The total spin of the ground state of a Heisenberg magnet on a graph of six sites and eight bonds

Site i has spin sᵢ and spin vector Sᵢ (ħ = 1). How large can the total spin of a ground state be, and how much does a larger spin cost?
  (a) H = S₁·S₂ + S₁·S₃ + 4S₂·S₃ + 5S₂·S₄ + 5S₃·S₄ + 5S₃·S₅ + 4S₃·S₆ + 5S₅·S₆, with all spins 1/2
  (b) H = 2S₁·S₂ + S₁·S₃ + S₂·S₃ + 2S₂·S₄ + S₃·S₄ + S₃·S₅ + S₃·S₆ + S₅·S₆, with all spins 1/2
  (c) H = 4S₁·S₂ + 4S₁·S₃ + 4S₂·S₃ + 4S₂·S₄ + 4S₃·S₄ + 3S₃·S₅ + 3S₃·S₆ + 3S₅·S₆, with all spins 1/2

(a) First take the state with
  S₁ + S₄ (spin 1) and S₂ + S₃ (spin 1) coupled to spin 0, with scalar product −2
  the singlet S₅·S₆ = −3/4
In a group of sites at its largest spin p, Sᵢ acts as sᵢ/p times the group's spin, and an inner bond gives sᵢsⱼ. A bond between separate factors of the state gives ⟨Sᵢᶻ⟩⟨Sⱼᶻ⟩. This gives ⟨H⟩ = −1/2 − 1/2 + 4·(1/4) + 5·(−1/2) + 5·(−1/2) + 5·(−3/4) = −35/4 = −8.75.

If the spins of two groups of sites add up to p ≥ q, the scalar product of their spin vectors is at least −q(p + 1). Over all pairs of a group with total spin S, Σ Sᵢ·Sⱼ = [S(S+1) − Σ sᵢ(sᵢ+1)]/2. Two groups of sites whose spins add up to p and q have, at total spin S, a scalar product of at least [S(S+1) − p(p+1) − q(q+1)]/2. When a block's field μ equals one of its allowed values of S, S(S+1)/2 − μS is least there. A multiplet of spin 1 or more has a member with Σᵢ Sᵢᶻ ≥ 1. On it, write H as the sum of the left sides in
  (1/2)[S₅·S₆ − (S₅ + S₆)ᶻ] ≥ (1/2)[(2 − 2·(3/4))/2 − 1] = −3/8
  (1/2)S₂·(S₁ + S₄) ≥ −(1/2)·(1/2)·2 = −1/2
  (1/2)S₃·(S₁ + S₄ + S₅) ≥ −(1/2)·(1/2)·(5/2) = −5/8
  (1/2)S₅·(S₃ + S₆) ≥ −1/2
  (1/2)[(S₁ + S₄)·(S₂ + S₃) − (S₁ + S₂ + S₃ + S₄)ᶻ] ≥ (1/2)[(2 − 2·2)/2 − 1] = −1
  4[S₂·S₃ + S₂·S₄ + S₃·S₄] ≥ 4(3/4 − 3·(3/4))/2 = −3
  4[S₃·S₅ + S₃·S₆ + S₅·S₆] ≥ −3
  (1/2)Σᵢ Sᵢᶻ ≥ 1/2
The shared terms add up: 1/2 + 1/2 + 4 = 5 for S₅·S₆, S₂·S₄, S₃·S₄, S₃·S₅; −1/2 + 1/2 = 0 for S₅ᶻ, S₆ᶻ, S₁ᶻ, S₄ᶻ, S₂ᶻ, S₃ᶻ; 1/2 + 1/2 = 1 for S₁·S₂, S₁·S₃. So its energy is at least −17/2 = −8.5.

Every ground state therefore has spin 0, and reaching spin 1 costs at least −17/2 + 35/4 = 1/4 = 0.25. Numerically (uncertified) the two energies are −8.827 and −7.740, so that is 23% of the true cost.

(b) First take the state with
  S₂ + S₃ (spin 1) and S₁ + S₄ (spin 1) coupled to spin 0, with scalar product −2
  the singlet S₅·S₆ = −3/4
This gives ⟨H⟩ = 2·(−1/2) − 1/2 + 1/4 + 2·(−1/2) − 1/2 − 3/4 = −7/2 = −3.5.

A multiplet of spin 1 or more has a member with Σᵢ Sᵢᶻ ≥ 1. On it, write H as the sum of the left sides in
  (1/4)[S₅·S₆ − (S₅ + S₆)ᶻ] ≥ (1/4)[(2 − 2·(3/4))/2 − 1] = −3/16
  (5/4)S₂·(S₁ + S₄) ≥ −(5/4)·(1/2)·2 = −5/4
  (1/4)S₃·(S₁ + S₄ + S₅ + S₆) ≥ −(1/4)·(1/2)·3 = −3/8
  (1/4)[(S₁ + S₄)·(S₂ + S₃) − (S₁ + S₂ + S₃ + S₄)ᶻ] ≥ (1/4)[(2 − 2·2)/2 − 1] = −1/2
  (1/2)[S₁·S₂ + S₁·S₃ + S₂·S₃] ≥ (1/2)(3/4 − 3·(3/4))/2 = −3/8
  (1/2)[S₂·S₃ + S₂·S₄ + S₃·S₄] ≥ −3/8
  (3/4)[S₃·S₅ + S₃·S₆ + S₅·S₆] ≥ (3/4)(3/4 − 3·(3/4))/2 = −9/16
  (1/4)Σᵢ Sᵢᶻ ≥ 1/4
Here 1/4 + 3/4 = 1 for S₅·S₆, S₃·S₅, S₃·S₆; −1/4 + 1/4 = 0 for S₅ᶻ, S₆ᶻ, S₁ᶻ, S₄ᶻ, S₂ᶻ, S₃ᶻ; 5/4 + 1/4 + 1/2 = 2 for S₁·S₂, S₂·S₄; 1/4 + 1/4 + 1/2 = 1 for S₁·S₃, S₃·S₄; 1/2 + 1/2 = 1 for S₂·S₃. So its energy is at least −27/8 = −3.375.

Every ground state therefore has spin 0, and reaching spin 1 costs at least −27/8 + 7/2 = 1/8 = 0.125. Numerically the two energies are −3.500 and −3.000, so that is 25% of the true cost.

(c) First take the state with
  S₂ + S₃ (spin 1) and S₁ + S₄ (spin 1) coupled to spin 0, with scalar product −2
  the singlet S₅·S₆ = −3/4
This gives ⟨H⟩ = 4·(−1/2) + 4·(−1/2) + 4·(1/4) + 4·(−1/2) + 4·(−1/2) + 3·(−3/4) = −37/4 = −9.25.

A multiplet of spin 1 or more has a member with Σᵢ Sᵢᶻ ≥ 1. On it, write H as the sum of the left sides in
  S₅·S₆ − (S₅ + S₆)ᶻ ≥ (2 − 2·(3/4))/2 − 1 = −3/4
  S₂·(S₁ + S₄) ≥ −(1/2)·2 = −1
  S₃·(S₁ + S₄ + S₅ + S₆) ≥ −(1/2)·3 = −3/2
  (S₁ + S₄)·(S₂ + S₃) − (S₁ + S₂ + S₃ + S₄)ᶻ ≥ (2 − 2·2)/2 − 1 = −2
  2[S₁·S₂ + S₁·S₃ + S₂·S₃] ≥ 2(3/4 − 3·(3/4))/2 = −3/2
  2[S₂·S₃ + S₂·S₄ + S₃·S₄] ≥ −3/2
  2[S₃·S₅ + S₃·S₆ + S₅·S₆] ≥ −3/2
  Σᵢ Sᵢᶻ ≥ 1
Here 1 + 2 = 3 for S₅·S₆, S₃·S₅, S₃·S₆; −1 + 1 = 0 for S₅ᶻ, S₆ᶻ, S₁ᶻ, S₄ᶻ, S₂ᶻ, S₃ᶻ; 1 + 1 + 2 = 4 for S₁·S₂, S₂·S₄, S₁·S₃, S₃·S₄; 2 + 2 = 4 for S₂·S₃. So its energy is at least −35/4 = −8.75.

Every ground state therefore has spin 0, and reaching spin 1 costs at least −35/4 + 37/4 = 1/2 = 0.5. Numerically the two energies are −9.250 and −7.462, so that is 28% of the true cost.